A particle in a polyiamond of 30 triangles

·· ·· ▲A ▼B ▲C ·· ▲D ··
▼E ▲F ▼G ▲H ▼I ▲J ▼K ▲L
▲M ▼N ▲O ▼P ▲Q ▼R ▲S ▼T
▼U ▲V ▼W ▲X ▼Y ▲Z ·· ··
·· ▼a ·· ▼b ▲c ▼d ·· ··

These equilateral triangles of side 1 are joined along their common edges. Bound the lowest eigenvalue λ₁ of the continuum −∇² with hard walls. How much must be known about the higher levels?

Bounds are rounded outwards (lower ones down, upper ones up), and the tabulated levels μ are rounded down and Ritz values up. Gaps come from the printed bounds.

The area is 15√3/2, so Faber–Krahn gives λ₁ ≥ 1.398. Along the three lattice directions, chord lengths ℓ are at most (4, 4, 4) in F, G, H, N, O, P and Q; (4, 4, 3) in I, J, R, W, X and Y; (4, 4, 2) in A, K, M and b. Each chord costs at least π²/ℓ², |∇ψ|² is 2/3 of the three squared derivatives' sum, and no triangle, listed or not, has a smaller Σ1/ℓ² than the first, so λ₁ ≥ (2π²/3)(1/16 + 1/16 + 1/16) ≥ 1.233.

Crouzeix–Raviart functions are linear on each triangle and match only at edge midpoints. Their lowest level μ obeys μu = 16u − 4s, where s sums u over the other edges of an edge's two triangles. By Collatz–Wielandt, the largest s/u for any positive u on the 36 inner edges bounds μ from below:

edge | u | s | s/u ≤
AB | 17 | 43 + 18 = 61 | 3.589
AG | 43 | 17 + 59 + 77 = 153 | 3.559
BC | 18 | 17 + 45 = 62 | 3.445
CI | 45 | 18 + 79 + 66 = 163 | 3.623
DK | 20 | 48 + 22 = 70 | 3.500
EF | 33 | 59 + 60 = 119 | 3.607
FG | 59 | 43 + 33 + 60 + 77 = 213 | 3.611
FN | 60 | 33 + 59 + 44 + 79 = 215 | 3.584
GH | 77 | 43 + 59 + 79 + 98 = 279 | 3.624
HI | 79 | 45 + 77 + 98 + 66 = 286 | 3.621
HP | 98 | 77 + 79 + 99 + 99 = 354 | 3.613
IJ | 66 | 45 + 79 + 48 + 66 = 238 | 3.607
JK | 48 | 20 + 66 + 66 + 22 = 174 | 3.625
JR | 66 | 66 + 48 + 80 + 45 = 239 | 3.622
KL | 22 | 20 + 48 + 11 = 79 | 3.591
LT | 11 | 22 + 16 = 38 | 3.455
MN | 44 | 60 + 20 + 79 = 159 | 3.614
MU | 20 | 44 + 28 = 72 | 3.600
NO | 79 | 60 + 44 + 99 + 83 = 286 | 3.621
OP | 99 | 98 + 79 + 83 + 99 = 359 | 3.627
OW | 83 | 79 + 99 + 56 + 67 = 301 | 3.627
PQ | 99 | 98 + 99 + 80 + 80 = 357 | 3.607
QR | 80 | 66 + 99 + 80 + 45 = 290 | 3.625
QY | 80 | 99 + 80 + 64 + 44 = 287 | 3.588
RS | 45 | 66 + 80 + 16 = 162 | 3.600
ST | 16 | 11 + 45 = 56 | 3.500
UV | 28 | 20 + 56 + 24 = 100 | 3.572
VW | 56 | 83 + 28 + 24 + 67 = 202 | 3.608
Va | 24 | 28 + 56 = 84 | 3.500
WX | 67 | 83 + 56 + 64 + 40 = 243 | 3.627
XY | 64 | 80 + 67 + 40 + 44 = 231 | 3.610
Xb | 40 | 67 + 64 + 14 = 145 | 3.625
YZ | 44 | 80 + 64 + 15 = 159 | 3.614
Zd | 15 | 44 + 8 = 52 | 3.467
bc | 14 | 40 + 8 = 48 | 3.429
cd | 8 | 15 + 14 = 29 | 3.625

So μ ≥ 16 − 4×243/67 = 100/67, from WX. Liu's bound 1/λ₁ ≤ 1/μ + (0.1893h)² allows for what such functions miss on triangles of side h. With h = 1 it gives λ₁ ≥ 1.416. From above, take a continuous piecewise linear ψ with these values on the lattice with h = 1/2, where dots lie on the wall:

             ·   ·   ·       ·
           ·   4   4   ·   ·   ·
 ·   ·   ·   8  11   8   ·   2   ·
   ·   4  11  16  16  11   6   3   ·
     ·  11  18  20  17  11   6   2   ·
   ·   8  16  20  19  12   6   3   ·
 ·   5  11  16  17  12   ·   ·   ·
   ·   5   9  11  11   6   ·
     ·   3   ·   6   6   3   ·
       ·   ·   ·   3   2   ·
         ·       ·   ·   ·

With Σψ² = 4987 and Σψψ′ = 13103 over neighbouring pairs, λ₁ ≤ 32(14961 − 13103)/(14961 + 13103) ≤ 2.119. On finer meshes, the same two methods give:

h | edges | μ | lower | upper | gap/upper | time
1/2 | 162 | 1.7588 | 1.731 | 2.112 | 18% | 20 ms
1/4 | 684 | 1.8456 | 1.838 | 1.981 | 7.2% | 30 ms
1/8 | 2808 | 1.881 | 1.879 | 1.936 | 2.9% | 80 ms
1/16 | 11376 | 1.896 | 1.895 | 1.919 | 1.3% | 1.0 s (also bounding λ₂ to λ₅)

The finest mesh also proves λ₂ ≥ ρ = 4.08. For a normalized trial state u of energy Λ < ρ and a field σ with div σ = −Λu, let η² = ∫|σ − ∇u|². Lehmann–Goerisch gives 1/λ₁ ≤ 1/Λ + ρη²/(Λ²(ρ − Λ)).

degree | triangles | η² | lower | upper Λ | gap/upper | time
2 | 120 | 0.043 | 1.858 | 1.937 | 4.1% | 30 ms
4 | 120 | 0.011 | 1.893 | 1.914 | 1.1% | 40 ms
2 | 244, graded | 0.0057 | 1.901 | 1.9121 | 0.58% | 30 ms
4 | 368, graded | 5.12×10⁻⁵ | 1.907037 | 1.907134 | 0.0051% | 90 ms

Keep degree 4 without grading, whose lowest Ritz values are 1.914, 4.114, 4.841 and 6.300. With n states, ρ must bound level n + 1 and exceed the n-th of these.

n | source of ρ | ρ | λ₁ ≥ | gap/1.914
1 | two equal discs (Krahn–Szegő) | 2.79 | 1.879 | 1.8%
1 | h = 1/2 | 3.69 | 1.891 | 1.2%
1 | h = 1/4 | 3.95 | 1.892 | 1.1%
1 | h = 1/16 | 4.08 | 1.893 | 1.1%
2 | h = 1/16 | 4.80 | 1.895 | 0.99%
4 | h = 1/16 | 7.85 | 1.899 | 0.78%